BH⁵⁺ at a bond length of 0.4: bounding the mean inverse distance from the nucleus of charge 5 from both sides by a moment bootstrap

An electron moves around two fixed nuclei on the z axis: A, of charge 5, at z = −0.2, and B, of charge 1, at z = 0.2. The boron nucleus is A, not B. The electron's distances are a from A and b from B. E is the ground-state energy. In atomic units, without the constant Coulomb energy between A and B,
  H = −∇²/2 + V, with V = −5/a − 1/b.
Take it as known from a trial state that E ≤ −14.9383. The trial state's other means are not bounds, however. The task is to bound the mean inverse distance from the nucleus of charge 5 in the exact state, without a basis set.

The configurations are |a − b| ≤ 0.4 ≤ a + b. Let c = (a² + b² − 0.16)/(2ab), the cosine of the angle between the directions to A and B. The lowest state is unique and has no nodes, so it is a function of a and b. With Δ = ∇²,
  |∇a|² = 1, |∇b|² = 1, ∇a·∇b = c, Δa = 2/a, Δb = 2/b.
The quantity to bound is the mean of O = 1/a. In the trial state, which comes from a large variational calculation, this mean is about 5.06 (computed).

Let ψ be the lowest state, ⟨X⟩ the mean of X with weight |ψ|², and g = ∇ ln ψ. For any function f, ⟨f(H − E)⟩ = 0, which after integrating by parts reads
  ⟨f|g|²/2 + f(V − E) − Δf/4⟩ = 0.
For any vector field Y, integrating by parts gives
  ⟨Y·g + div Y/2⟩ = 0,
where div(h∇v) = ∇h·∇v + hΔv. Here Y and ∇f must stay bounded near the charges, have no jumps, and grow at most like a power, so that no boundary term is left. The bootstrap keeps a few of these identities, forgets that they come from a wave function, and allows any probability distribution of the configuration and of g that satisfies them. The bound is the most extreme mean of any allowed distribution. An identity that this distribution already satisfies can't improve it alone. One that it violates may not either, if other distributions tie with it. To prove a bound, add the identities with multipliers, so that f and Y become sums. Completing the square in g gives
  ⟨f(V − E) − Δf/4 + div Y/2 − |Y|²/(2f)⟩ ≤ 0, provided that f ≥ 0.
As f ≥ 0, this stays true with E raised to −14.9383. Call the function in these brackets U. Then if O + U ≥ C everywhere, ⟨O⟩ ≥ C, and if O − U ≤ C everywhere, ⟨O⟩ ≤ C. “Proved” means that this was verified rigorously for all configurations by Bernstein subdivision. Proved bounds are rounded outwards. Limits are for ε → 0⁺, and a vanishing probability can still add to a mean that is large there. The distributions are rounded, so they meet even the kept identities only to within about 3% of their terms.

Each round scans a list of 27 simple identities for single additions, taking each f with its matching Y. It also looks for groups, by adding all the identities up to some degree and, if they gain, dropping the least useful in turn. It sets aside additions that gain too little, are numerically doubtful, or would bring more than 6 new identities or 14 in all. Of the rest it keeps the one with the largest estimate of ln(old gap/new gap)/(n + 1), even if another has a better bound. Here n is the number of identities added, and the gap is to the trial state's mean of O. Any other additions shown are picked afterwards, and only if their bounds are worse and don't nearly tie. The tests on the distributions also come afterwards, and play no part in the choice.

First the lower bound. Start with (1), (2) and (3):
  (1) f = 1: ⟨|g|²⟩/2 − 5⟨1/a⟩ − ⟨1/b⟩ − E = 0.
  (2) Y = ∇a: ⟨∇a·g⟩ + ⟨1/a⟩ = 0.
  (3) Y = ∇b: ⟨∇b·g⟩ + ⟨1/b⟩ = 0.
With f = 0.4 and Y = ∇a + 0.4∇b, ⟨O⟩ ≥ 3.52 is proved.
The allowed distribution with the smallest ⟨O⟩ is about this one (computed), which no wave function has:
  probability 1 at a = 0.5, b = 0.9 (on the axis, on the side of A), with g = −2.5∇a − ∇b
  probability 2.4ε at a = 0.4 + ε, b = ε (at B), with g = −2.5∇a − ∇b
  probability 1.5ε at a = ε, b = 0.4 + ε (at A), with g = −2.5∇a − ∇b

Round 1. Some of the candidate identities, tested on this distribution with E = −14.9383:
  (4) f = a: ⟨a|g|²⟩/2 − ⟨1/a⟩/2 − 5 − ⟨a/b⟩ − E⟨a⟩ = 0.
    Here the left side is 3.06 − 1.75 − 5.00 − 1.52 + 7.47 ≈ 2.26.
  (5) Y = a∇b: ⟨a∇b·g⟩ + ⟨a/b⟩ + ⟨c⟩/2 = 0.
    Here the left side is −1.75 + 1.52 + 0.50 ≈ 0.27.
  (6) Y = a∇a: ⟨a∇a·g⟩ + 3/2 = 0.
    Here the left side is −1.75 + 1.50 ≈ −0.25.
  (7) f = b²: ⟨b²|g|²⟩/2 − 3/2 − 5⟨b²/a⟩ − ⟨b⟩ − E⟨b²⟩ = 0.
    Here the left side is 5.0 − 1.5 − 9.3 − 0.9 + 12.1 ≈ 5.4.
  (8) Y = b²∇a: ⟨b²∇a·g⟩ + ⟨b²/a⟩ + ⟨bc⟩ = 0.
    Here the left side is −2.84 + 1.86 + 0.90 ≈ −0.08.
  (9) Y = b²∇b: ⟨b²∇b·g⟩ + 2⟨b⟩ = 0.
    Here the left side is −2.84 + 1.80 ≈ −1.04.
  (10) f = b: ⟨b|g|²⟩/2 − ⟨1/b⟩/2 − 1 − 5⟨b/a⟩ − E⟨b⟩ = 0.
    Here the left side is 5.5 − 1.8 − 1.0 − 12.0 + 13.4 ≈ 4.1.
  (11) Y = b∇a: ⟨b∇a·g⟩ + ⟨b/a⟩ + ⟨c⟩/2 = 0.
    Here the left side is −3.15 + 2.40 + 0.50 ≈ −0.25.
  (12) Y = b∇b: ⟨b∇b·g⟩ + 3/2 = 0.
    Here the left side is −3.15 + 1.50 ≈ −1.65.
  (13) f = ab²: ⟨ab²|g|²⟩/2 − 3⟨a⟩/2 − ⟨b²/a⟩/2 − ⟨ab⟩ − 5⟨b²⟩ − ⟨bc⟩ − E⟨ab²⟩ = 0.
    Here the left side is 2.48 − 0.75 − 0.93 − 0.45 − 4.05 − 0.90 + 6.05 ≈ 1.45.
  (14) Y = ab²∇a: ⟨ab²∇a·g⟩ + 3⟨b²⟩/2 + ⟨abc⟩ = 0.
    Here the left side is −1.42 + 1.22 + 0.45 ≈ 0.25.
  (15) Y = ab²∇b: ⟨ab²∇b·g⟩ + 2⟨ab⟩ + ⟨b²c⟩/2 = 0.
    Here the left side is −1.42 + 0.90 + 0.41 ≈ −0.11.
Adding identities to those kept so far would give (computed):
  (7), (8) and (9): ⟨O⟩ ≥ 3.75
  (10), (11) and (12): ⟨O⟩ ≥ 4.12
  (4), (5) and (6): ⟨O⟩ ≥ 4.42
  (13), (14) and (15): no gain (meaning under about 1% of what is left to gain)
Keep (4), (5) and (6). Leaving one of them out would give, for example (computed):
  (4) and (5) alone: ⟨O⟩ ≥ 4.00
  (4) and (6) alone: ⟨O⟩ ≥ 3.68
With f = 0.02 + 1.4a and Y = (6a − 0.06)∇a + (1.5a − 0.02)∇b, ⟨O⟩ ≥ 4.41 is proved.
The allowed distribution with the smallest ⟨O⟩ is about this one (computed), which no wave function has:
  probability 0.78 at a = 0.37, b = 0.77 (on the axis, on the side of A), with g = −4.01∇a − 0.99∇b
  probability 0.22 at a = 0.095, b = 0.305 (between A and B, on the side of A), with g = −3.33∇a − 0.8∇b
  probability 1.7ε at a = 0.4 + ε, b = ε (at B), with g = −4.03∇a − ∇b

Round 2. Some of the candidate identities, tested on this distribution with E = −14.9383:
  (10) as above.
    Here the left side is 7.7 − 1.7 − 1.0 − 11.6 + 10.0 ≈ 3.4.
  (11) as above.
    Here the left side is −3.17 + 2.33 + 0.28 ≈ −0.56.
  (12) as above.
    Here the left side is −2.83 + 1.50 ≈ −1.33.
  (16) f = ab: ⟨ab|g|²⟩/2 − ⟨a/b⟩/2 − ⟨b/a⟩/2 − ⟨a⟩ − 5⟨b⟩ − ⟨c⟩/2 − E⟨ab⟩ = 0.
    Here the left side is 2.80 − 0.56 − 1.16 − 0.31 − 3.34 − 0.28 + 3.41 ≈ 0.56.
  (17) Y = ab∇b: ⟨ab∇b·g⟩ + 3⟨a⟩/2 + ⟨bc⟩/2 = 0.
    Here the left side is −1.09 + 0.46 + 0.27 ≈ −0.36.
  (18) f = a²: ⟨a²|g|²⟩/2 − 3/2 − ⟨a²/b⟩ − 5⟨a⟩ − E⟨a²⟩ = 0.
    Here the left side is 1.34 − 1.50 − 0.42 − 1.55 + 1.62 ≈ −0.51.
  (19) Y = a²∇a: ⟨a²∇a·g⟩ + 2⟨a⟩ = 0.
    Here the left side is −0.539 + 0.619 ≈ 0.080.
  (20) Y = a²∇b: ⟨a²∇b·g⟩ + ⟨a²/b⟩ + ⟨ac⟩ = 0.
    Here the left side is −0.529 + 0.417 + 0.268 ≈ 0.156.
  (21) Y = ab∇a: ⟨ab∇a·g⟩ + 3⟨b⟩/2 + ⟨ac⟩/2 = 0.
    Here the left side is −1.13 + 1.00 + 0.13 ≈ 0.00.
Adding identities to those kept so far would give (computed):
  (10), (11) and (12): ⟨O⟩ ≥ 4.61
  (12): ⟨O⟩ ≥ 4.51
  (18), (19) and (20): ⟨O⟩ ≥ 4.63
  (16), (17) and (21): ⟨O⟩ ≥ 4.70
Keep (16), (17) and (21). Leaving one of them out would give, for example (computed):
  (16) and (17) alone: ⟨O⟩ ≥ 4.44
  (16) and (21) alone: ⟨O⟩ ≥ 4.53
With f = 0.071 + 1.57a and Y = (0.2 + 6a + 3ab)∇a + (0.12 + 2a − 3ab)∇b, ⟨O⟩ ≥ 4.69 is proved.

Round 3. Adding identities to those kept so far would give (computed):
  (10): ⟨O⟩ ≥ 4.93
  (12): ⟨O⟩ ≥ 4.83
  (8): ⟨O⟩ ≥ 4.75
Keep (10). With f = 0.497 + 0.99a − 0.26b + 1.5ab and Y = (1.79 + 3a + 11ab)∇a + (0.146 + 2.4a − 3ab)∇b, ⟨O⟩ ≥ 4.926 is proved.
The allowed distribution with the smallest ⟨O⟩ is left out, because once rounded it would make an addition that gains look useless.

Round 4. Adding identities to those kept so far would give (computed):
  (19): ⟨O⟩ ≥ 4.942
  (18), (19) and (20): ⟨O⟩ ≥ 5.006
  (8): no gain
  (11): ⟨O⟩ ≥ 4.943
Keep (18), (19) and (20). Leaving one of them out would give, for example (computed):
  (18) and (20) alone: ⟨O⟩ ≥ 4.961
  (18) and (19) alone: ⟨O⟩ ≥ 4.985
With f = 0.366 + 1.847a − 0.14b − 1.33a² + 1.331ab and Y = (1.74 + 7a − 8a² + 8.7ab)∇a + (0.04 + 2.28a + 0.9a² − 1.6ab)∇b, ⟨O⟩ ≥ 5.004 is proved.

Now the upper bound. Start with (1), (2) and (3).
With f = 0.4 and Y = 3∇a + 0.4∇b, ⟨O⟩ ≤ 8.5 is proved.
The allowed distribution with the largest ⟨O⟩ is about this one (computed), which no wave function has:
  probability 1 at a = 0.5, b = 0.9 (on the axis, on the side of A), with g = −7.5∇a − ∇b
  probability 7.4ε at a = 0.4 + ε, b = ε (at B), with g = −7.5∇a − ∇b
  probability 6.5ε at a = ε, b = 0.4 + ε (at A), with g = −7.5∇a − ∇b

Round 1. Some of the candidate identities, tested on this distribution with E = −14.9383:
  (10) as above.
    Here the left side is 32.5 − 4.3 − 1.0 − 22.0 + 13.4 ≈ 18.6.
  (11) as above.
    Here the left side is −7.65 + 4.40 + 0.50 ≈ −2.75.
  (4) as above.
    Here the left side is 18.1 − 4.3 − 5.0 − 3.5 + 7.5 ≈ 12.8.
  (6) as above.
    Here the left side is −4.25 + 1.50 ≈ −2.75.
  (5) as above.
    Here the left side is −4.25 + 3.52 + 0.50 ≈ −0.23.
  (16) as above.
    Here the left side is 16.3 − 1.8 − 2.2 − 0.5 − 4.5 − 0.5 + 6.7 ≈ 13.5.
  (21) as above.
    Here the left side is −3.83 + 1.35 + 0.25 ≈ −2.23.
  (17) as above.
    Here the left side is −3.83 + 0.75 + 0.45 ≈ −2.63.
  (12) as above.
    Here the left side is −7.65 + 1.50 ≈ −6.15.
  (7) as above.
    Here the left side is 29.3 − 1.5 − 13.3 − 0.9 + 12.1 ≈ 25.7.
  (8) as above.
    Here the left side is −6.89 + 2.66 + 0.90 ≈ −3.33.
  (9) as above.
    Here the left side is −6.89 + 1.80 ≈ −5.09.
Adding identities to those kept so far would give (computed):
  (4), (5) and (6): ⟨O⟩ ≤ 6.6
  (16), (17) and (21): no gain
  (10), (11) and (12): ⟨O⟩ ≤ 6.6
  (4), (6), (10) and (11): ⟨O⟩ ≤ 5.6
  (7), (8) and (9): ⟨O⟩ ≤ 7.0
Keep (4), (6), (10) and (11). Leaving one of them out would give, for example (computed):
  (4), (10) and (11) alone: ⟨O⟩ ≤ 6.7
  (6), (10) and (11) alone: ⟨O⟩ ≤ 6.5
With f = 0.564 − 1.12a + 1.12b and Y = (3.04 − 6.3a + 6.3b)∇a + 0.74∇b, ⟨O⟩ ≤ 5.63 is proved.
The allowed distribution with the largest ⟨O⟩ is about this one (computed), which no wave function has:
  probability 0.708 at a = 0.151, b = 0.547 (on the side of A), with g = −5.49∇a − 0.73∇b
  probability 0.25 at a = 0.3, b = 0.1 (between A and B, on the side of B), with g = −5.24∇a − 2.18∇b
  probability 0.042 at a = 0.6, b = 0.2 (on the axis, on the side of B), with g = −4.48∇a − 6.38∇b
  probability 0.047ε at a = 1/ε, b = 1/ε + 0.4 (far away, on the axis, on the side of A), with g = −5.49∇a − 0.73∇b

Round 2. Some of the candidate identities, tested on this distribution with E = −14.9383:
  (5) as above.
    Here the left side is −0.99 + 1.07 + 0.24 ≈ 0.32.
  (18) as above.
    Here the left side tends to +∞.
  (20) as above.
    Here the left side tends to −∞.
  (19) as above.
    Here the left side tends to −∞.
  (13) as above.
    Here the left side tends to +∞.
  (14) as above.
    Here the left side tends to −∞.
  (15) as above.
    Here the left side tends to −∞.
Adding identities to those kept so far would give (computed):
  (5): ⟨O⟩ ≤ 5.55
  (18), (19) and (20): ⟨O⟩ ≤ 5.38
  (13), (14) and (15): ⟨O⟩ ≤ 5.40
Keep (18), (19) and (20). Leaving one of them out would give, for example (computed):
  (18) and (20) alone: ⟨O⟩ ≤ 5.39
  (18) and (19) alone: ⟨O⟩ ≤ 5.40
With f = 0.988 − 2.21a + 0.6b + a² and Y = (4.84 − 10a + 3b + 3a²)∇a + (0.49 + a²)∇b, ⟨O⟩ ≤ 5.4 is proved.

Round 3. Adding identities to those kept so far would give (computed):
  (5): ⟨O⟩ ≤ 5.27
  (12): ⟨O⟩ ≤ 5.20
  (7), (8) and (9): ⟨O⟩ ≤ 5.23
Keep (12). With f = 1.3723 − 2.75a + 0.622b + 1.08a² and Y = (6.174 − 13a + 3.9b + 5a²)∇a + (0.7952 − 0.4b − 0.2a²)∇b, ⟨O⟩ ≤ 5.204 is proved.
The allowed distribution with the largest ⟨O⟩ is about this one (computed), which no wave function has:
  probability 0.714 at a = 0.217, b = 0.408 (on the side of A), with g = −4.8∇a − 0.58∇b
  probability 0.22 at a = 0.48, b = 0.7 (on the side of A), with g = −5.18∇a − 0.64∇b
  probability 0.042 at a = 0.03, b = 0.43 (on the axis, on the side of A), with g = −4.79∇a − 0.4∇b
  probability 0.013 at a = 0.38, b = 0.02 (between A and B, on the side of B), with g = −4.1∇a − 1.53∇b
  probability 0.011 at a = 0.86, b = 0.46 (on the axis, on the side of B), with g = −5.27∇a − 5.03∇b

Round 4. Some of the candidate identities, tested on this distribution with E = −14.9383:
  (7) as above.
    Here the left side is 3.48 − 1.50 − 5.17 − 0.47 + 3.54 ≈ −0.12.
  (9) as above.
    Here the left side is −0.840 + 0.937 ≈ 0.097.
  (8) as above.
    Here the left side is −1.27 + 1.03 + 0.24 ≈ 0.00.
  (5) as above.
    Here the left side is −0.930 + 0.801 + 0.220 ≈ 0.091.
  (16) as above.
    Here the left side is 2.24 − 0.40 − 1.14 − 0.28 − 2.34 − 0.22 + 2.12 ≈ −0.02.
  (21) as above.
    Here the left side is −0.785 + 0.703 + 0.070 ≈ −0.012.
  (17) as above.
    Here the left side is −0.542 + 0.414 + 0.120 ≈ −0.008.
Adding identities to those kept so far would give (computed):
  (7), (8) and (9): ⟨O⟩ ≤ 5.128
  (5): ⟨O⟩ ≤ 5.159
  (16), (17) and (21): ⟨O⟩ ≤ 5.171
Keep (7), (8) and (9). Leaving one of them out would give, for example (computed):
  (7) and (9) alone: ⟨O⟩ ≤ 5.152
  (7) and (8) alone: ⟨O⟩ ≤ 5.162
With f = 1.4384 − 2.577a + 0.608b + 0.94a² − 0.22b² and Y = (6.346 − 12.4a + 4.9b + 5a² − 2.2b²)∇a + (0.976 − 1.3b − 0.7a² + 0.7b²)∇b, ⟨O⟩ ≤ 5.131 is proved.

Together, 5.004 ≤ ⟨O⟩ ≤ 5.131.